Free energy of the Ising model with couplings of both signs in a field on the simple cubic lattice with two types of bond

The infinite simple cubic lattice has sites A and B in each cell (x,y,z). With a bare letter meaning cell 0, the bonds of type 1 are the translates of A–A(0,1,0), A–A(0,0,1), A–B and A–B(−1,0,0); those of type 2 are the translates of B–B(0,1,0) and B–B(0,0,1). Each site has a spin + or −, and δᵢⱼ is 1 for equal spins and 0 otherwise, while uᵢ is 1 for + and 0 for −. The Boltzmann weight has a factor (3/5)^δᵢⱼ for each bond of type 1, (11/10)^δᵢⱼ for each bond of type 2 and (5/2)^uᵢ for each site. Up to a shift of the energy's zero, that is H = −ΣJσᵢσⱼ − hΣσᵢ with βJ₁ = −0.255, βJ₂ = 0.048 and βh = 0.458. Z sums these weights on a box of N sites with free boundaries. Bound p = lim (ln Z)/N, which is −βf per site.

Bounds are rounded outwards (lower ones down, upper ones up). Gaps and percentages come from the printed numbers.

Label sublattices by y + z mod 2, and give the states +, − independent probabilities (6/7, 1/7) on A₀; (2/9, 7/9) on A₁; (3/5, 2/5) on B₀; (5/6, 1/6) on B₁. By Gibbs–Bogoliubov, p is at least any state's entropy plus its mean log weight, here 0.5158 + 0.7447 ln(3/5) + (17/30) ln(11/10) + 0.6282 ln(5/2), so p ≥ 0.7650.

Order the sites by z, then y, then x, then letter, and write the weight as a product of one factor W per site, which depends on that site and on a few earlier ones, its shield. Summing over the last site turns its W into a number R(shield), and so on backwards, so each site multiplies Z by between min R and max R. Moving a positive factor from some sites in one W to their translates in another leaves p unchanged, and can make R more even. Each site is numbered 0, and its shield 1, 2, … is the first k of its list.
A: B(−1,0,0), A(0,−1,0), A(0,0,−1), A(0,1,−1), B(0,−1,0), B(0,0,−1), A(0,2,−1), A(1,−1,0), A(1,0,−1), A(1,1,−1), A(−1,0,0), B(0,1,−1)
B: A, B(0,−1,0), B(0,0,−1), A(1,−1,0), A(1,0,−1), A(1,1,−1), B(0,1,−1), A(0,1,−1), A(1,2,−1), B(1,−1,0), B(1,0,−1), A(2,−1,0)

With nothing moved, only the sites that interact with site 0 matter.
A: W = (3/5)^(δ₀₁ + δ₀₂ + δ₀₃) · (5/2)^u₀, so R(+++) = 27/50 + 1 = 77/50, R(++−) = R(+−+) = R(−++) = 9/10 + 3/5 = 3/2, R(+−−) = R(−+−) = R(−−+) = 3/2 + 9/25 = 93/50, R(−−−) = 5/2 + 27/125 = 679/250.
B: W = (3/5)^δ₀₁ · (11/10)^(δ₀₂ + δ₀₃) · (5/2)^u₀, so R(+++) = 363/200 + 1 = 563/200, R(++−) = R(+−+) = 33/20 + 11/10 = 11/4, R(+−−) = 3/2 + 121/100 = 271/100, R(−++) = 121/40 + 3/5 = 29/8, R(−+−) = R(−−+) = 11/4 + 33/50 = 341/100, R(−−−) = 5/2 + 363/500 = 1613/500.
Hence 3/2 × 271/100 ≤ e^(2p) ≤ 679/250 × 29/8, and 0.701 ≤ p ≤ 1.144.

At k = 3, move factors from 2 of A to 0 of A; 3 of A to 0 of A; 1 of A to 0 of B; 1 of B to 0 of A and 3 of B to 0 of B.
A: W = (3/5)^(δ₀₁ + δ₀₂ + δ₀₃) · (5/2)^u₀ · (9/10)^(2u₀ − u₁ − u₂ − u₃) · (9/11)^u₀, so R(+++) = 0.491 + 1.372 = 1.863, R(++−) = R(+−+) = R(−++) = 0.736 + 0.741 = 1.477, R(+−−) = R(−+−) = R(−−+) = 1.105 + 0.400 = 1.505, R(−−−) = 1.657 + 0.216 = 1.873.
B: W = (3/5)^δ₀₁ · (11/10)^(δ₀₂ + δ₀₃) · (5/2)^u₀ · (9/10)^u₀ · (11/9)^u₁ · (17/16)^(u₀ − u₃), so R(+++) = 3.147, R(++−) = 3.273, R(+−+) = 1.815 + 1.265 = 3.080, R(+−−) = 3.232, R(−++) = 3.287, R(−+−) = 2.630 + 0.660 = 3.290, R(−−+) = 3.096, R(−−−) = 3.117.
Hence, rounding outwards, 1.477 × 3.080 ≤ e^(2p) ≤ 1.873 × 3.290, and 0.757 ≤ p ≤ 0.910.

Next, arbitrary moved factors are optimized for each side separately, the lower one by a local search. The upper bound is then the Markov entropy decomposition, which replaces the entropy per site by that of a site given its shield. Gaps are relative to Δ = p − 0.6881, the gain over uniformly random states, which is 0.126 at the midpoint of the best bounds.
k | shield states | p ≥ | p ≤ | gap/Δ | time
3 | 16 | 0.771 | 0.887 | 92% | 0.1 s
4 | 32 | 0.783 | 0.848 | 52% | 0.1 s
5 | 64 | 0.798 | 0.832 | 27% | 0.1 s
6 | 128 | 0.799 | 0.830 | 25% | 0.1 s
8 | 512 | 0.804 | 0.824 | 16% | 0.4 s
10 | 2,048 | 0.808 | 0.822 | 11% | 1 s
12 | 8,192 | 0.809 | 0.820 | 8.7% | 9 s

Adding B(0,−1,0) for A and A(1,0,−1) for B at k = 5 divides the gap by 1.9, while adding B(0,0,−1) for A and A(1,1,−1) for B at k = 6 removes 8.8% of it. The Bethe approximation, 0.8125, is not excluded by the bounds. At k = 8, the upper bound is 1.144 with nothing moved, 0.887 with one-site factors, 0.828 with pairs and 0.824 with triples, as with all factors.

The local distribution that attains the k = 12 upper bound has, uncertified, ⟨δᵢⱼ⟩ = 0.373 on type 1, ⟨δᵢⱼ⟩ = 0.585 on type 2 and ⟨uᵢ⟩ = 0.624, against 0.372, 0.567 and 0.628 in the product state. With the weight (5/2)^(uᵢ) changed to w^(uᵢ), the bounds on p are these.
w | product state ≥ | k = 8 ≥ | k = 8 ≤
4/3 | 0.396 | 0.434 | 0.459
5/3 | 0.520 | 0.559 | 0.583
2 | 0.627 | 0.666 | 0.689
5/2 | 0.765 | 0.804 | 0.824
3 | 0.881 | 0.921 | 0.940
4 | 1.075 | 1.114 | 1.130
6 | 1.364 | 1.402 | 1.413